Weighted clusters for the transverse-field Ising ferromagnet on the square-hexagon-dodecagon lattice, J = (−1, −1, −1), h = 2

Spins 1/2 with Pauli matrices X, Y, Z sit on the infinite square-hexagon-dodecagon lattice (4.6.12). Its 2D cell has twelve sites (A1 to A12), and A10(−1,1) is A10 shifted by (−1,1) cells. Each cell's 18 bonds form three symmetry classes:
class 1, J₁ = −1: A1–A4, A2–A3, A5–A6, A7–A9, A8–A11, A10–A12 (making dimers)
class 2, J₂ = −1: A1–A2, A3–A4, A5–A11, A6–A8, A7–A10, A9–A12 (making dimers)
class 3, J₃ = −1: A1–A5, A2–A10(−1,1), A3–A8(0,1), A4–A9, A6–A7, A11–A12(−1,0) (making dimers)
H = Σ J ZᵢZⱼ − h Σ Xᵢ counts each bond once, with h = 2. Bound the ground-state energy per site, e.

Bounds are rounded outwards (lower ones down, upper ones up). Gaps and percentages come from the printed numbers.

Let z₁, z₂, z₃ be the means of ⟨ZZ⟩ over each class and x that of ⟨X⟩ over the sites. Then e = −0.5 z₁ − 0.5 z₂ − 0.5 z₃ − 2x. A site's X term anticommutes with its half of its bonds, of norm 1.5. Their squares add, so e ≥ −√(2² + 1.5²) ≥ −2.5000.

Any state bounds e from above. These repeat a unit along the given cell vectors, perhaps with commuting or disjoint gates on top, so that interval arithmetic can evaluate them on the infinite lattice.
optimized unit | repeated by | e ≤
twelve unentangled spins | (1,0) (0,1) | −2.1666
twelve spins with 18 commuting gates exp(−iθSᶻSᶻ), one a bond, in local axes | (1,0) (0,1) | −2.2052
one 12-site cluster | (1,0) (0,1) | −2.2028
one 12-site cluster joined by two 4-site gates | (1,0) (0,1) | −2.2144

For Anderson's cluster bound, spread one cell's total couplings, −6 for z₁, −6 for z₂, −6 for z₃ and −24 for x, over the matching terms in a cluster, to make an operator W. Averaged over its symmetry copies, ⟨W⟩ = 12e in the ground state, so e ≥ λ/12 for its lowest eigenvalue λ. The weights can be tuned, and other terms added with weights that cancel over equivalent places, since neither changes that average. These are five of 35 clusters tried with tuned weights, each the best trade-off of bound and simplicity in its size range, except III, picked as a weaker contrast:
I, a class-1 bond with its four neighbours: A1, A4, A2, A3, A5, A9
II, a square with its four neighbours: A1, A2, A3, A4, A5, A9, A8(0,1), A10(−1,1)
III, a class-3 bond with its four neighbours and two further sites: A1, A5, A4, A6, A2, A11, A12(−1,0), A10(−1,1)
IV, a class-2 bond with its four neighbours and four further sites: A1, A2, A3, A4, A5, A10(−1,1), A9, A8(0,1), A6, A12(−1,1)
V, a hexagon with its six neighbours: A1, A4, A9, A7, A6, A5, A2, A3, A8, A10, A11, A12

The table has certified lower bounds on e, with the number of free weights in brackets. The gap is from a row's best bound to the best trial state's energy, relative to that energy's magnitude, 2.2144.
cluster | sites | bonds by class | equal weights | tuned weights | added pair terms | added three-site terms | gap | seconds
I | 6 | 2+2+2 | −2.3286 | −2.2697 (3) | −2.2688 (5) | −2.2688 (12) | 2.5% | 0.2
II | 8 | 2+2+4 | −2.3929 | −2.2490 (1) | none free | none free | 1.6% | 0.2
III | 8 | 2+2+3 | −2.3529 | −2.2597 (4) | −2.2578 (9) | −2.2578 (23) | 2.0% | 0.3
IV | 10 | 4+2+4 | −2.3641 | −2.2439 (7) | −2.2385 (34) | −2.2384 (164) | 1.1% | 28
V | 12 | 6+6+3 | −2.2863 | −2.2378 (2) | −2.2361 (4) | not run | 0.98% | 3
On V, tuned weights close 67% of the gap from −2.2863 and added pair terms 2.4%.

Number the sites of V from 1 to 12. Each row's terms share its weight evenly.
for | terms | equal weight | mean in a ground state of that W | tuned weight
z₁ | 1–2, 3–4, 5–6 | −3 | 0.476 | −5.8
z₁ | 7–8, 9–11, 10–12 | −3 | 0.338 | −0.2
z₂ | 1–7, 2–8, 3–12, 4–10, 5–9, 6–11 | −6 | 0.378 | −6
z₃ | 1–6, 2–3, 4–5 | −6 | 0.576 | −6
x | 1, 2, 3, 4, 5, 6 | −12 | 0.722 | −21
x | 7, 8, 9, 10, 11, 12 | −12 | 0.884 | −3
Equal weights let x be 0.722 on site 1 but 0.884 on the equivalent site 7. Tuning gives these two terms the weights −3.5 and −0.50, and both means become 0.804 in a mixture of the tuned W's lowest states. With these rounded weights, interval Cholesky factorization proves W ≥ −26.8540, so e ≥ −2.2379. The table's −2.2378 comes from a separate certificate, with the weights tuned to seven decimals.

That optimum still tells apart operators that the lattice makes equivalent. Added terms equalize the set below, the best of up to four tried, using one of the two further free weights.
added terms | mean beforehand | weight
Y₁Y₂, Y₃Y₄, Y₅Y₆ | −0.174 | −0.8
Y₇Y₈, Y₉Y₁₁, Y₁₀Y₁₂ | −0.135 | 0.8
The six earlier weights are now −7, 1, −6, −6, −22.5, −1.5. With this rounding, W ≥ −26.8329, so e ≥ −2.2361, a gain of 0.0018.

So −2.2361 ≤ e ≤ −2.2144, which is 0.0478 to 0.0695 below the unentangled state's −2.1666. Quantum Monte Carlo on 768 sites at temperature 1/10 gives an uncertified −2.2171 ± 0.0005, 88% of the way from the lower bound to the upper.
uncertified mean | optimum of cluster V | best trial state | difference × coefficient in e
z₁ | 0.4122 | 0.4451 | −0.0165
z₂ | 0.4254 | 0.4429 | −0.0088
z₃ | 0.4137 | 0.4289 | −0.0076
x | 0.8052 | 0.7780 | 0.0544
The last column adds up to 0.0215, which differs from cluster V's gap of 0.0217 owing to rounding.

Retuning cluster IV, without added terms, at other values of h gives these bounds, beside its uncertified means:
h | e ≥ | z₁ | z₂ | z₃ | x
0.5 | −1.5419 | 0.97 | 0.97 | 0.97 | 0.17
1 | −1.6698 | 0.88 | 0.88 | 0.88 | 0.35
1.5 | −1.8958 | 0.69 | 0.70 | 0.69 | 0.57
2.5 | −2.6751 | 0.27 | 0.28 | 0.27 | 0.90
3 | −3.1383 | 0.20 | 0.21 | 0.20 | 0.94
4 | −4.0989 | 0.14 | 0.14 | 0.14 | 0.97
Used as a trial state at another h, the original ground state has energy e + (−x)(h − 2), which can't be below that row's bound. Since e ≤ −2.2144, h = 2.5 gives x ≤ (−2.6751 + 2.2144)/(−0.5) ≤ 0.922 and h = 1.5 gives x ≥ (−1.8958 + 2.2144)/0.5 ≥ 0.637.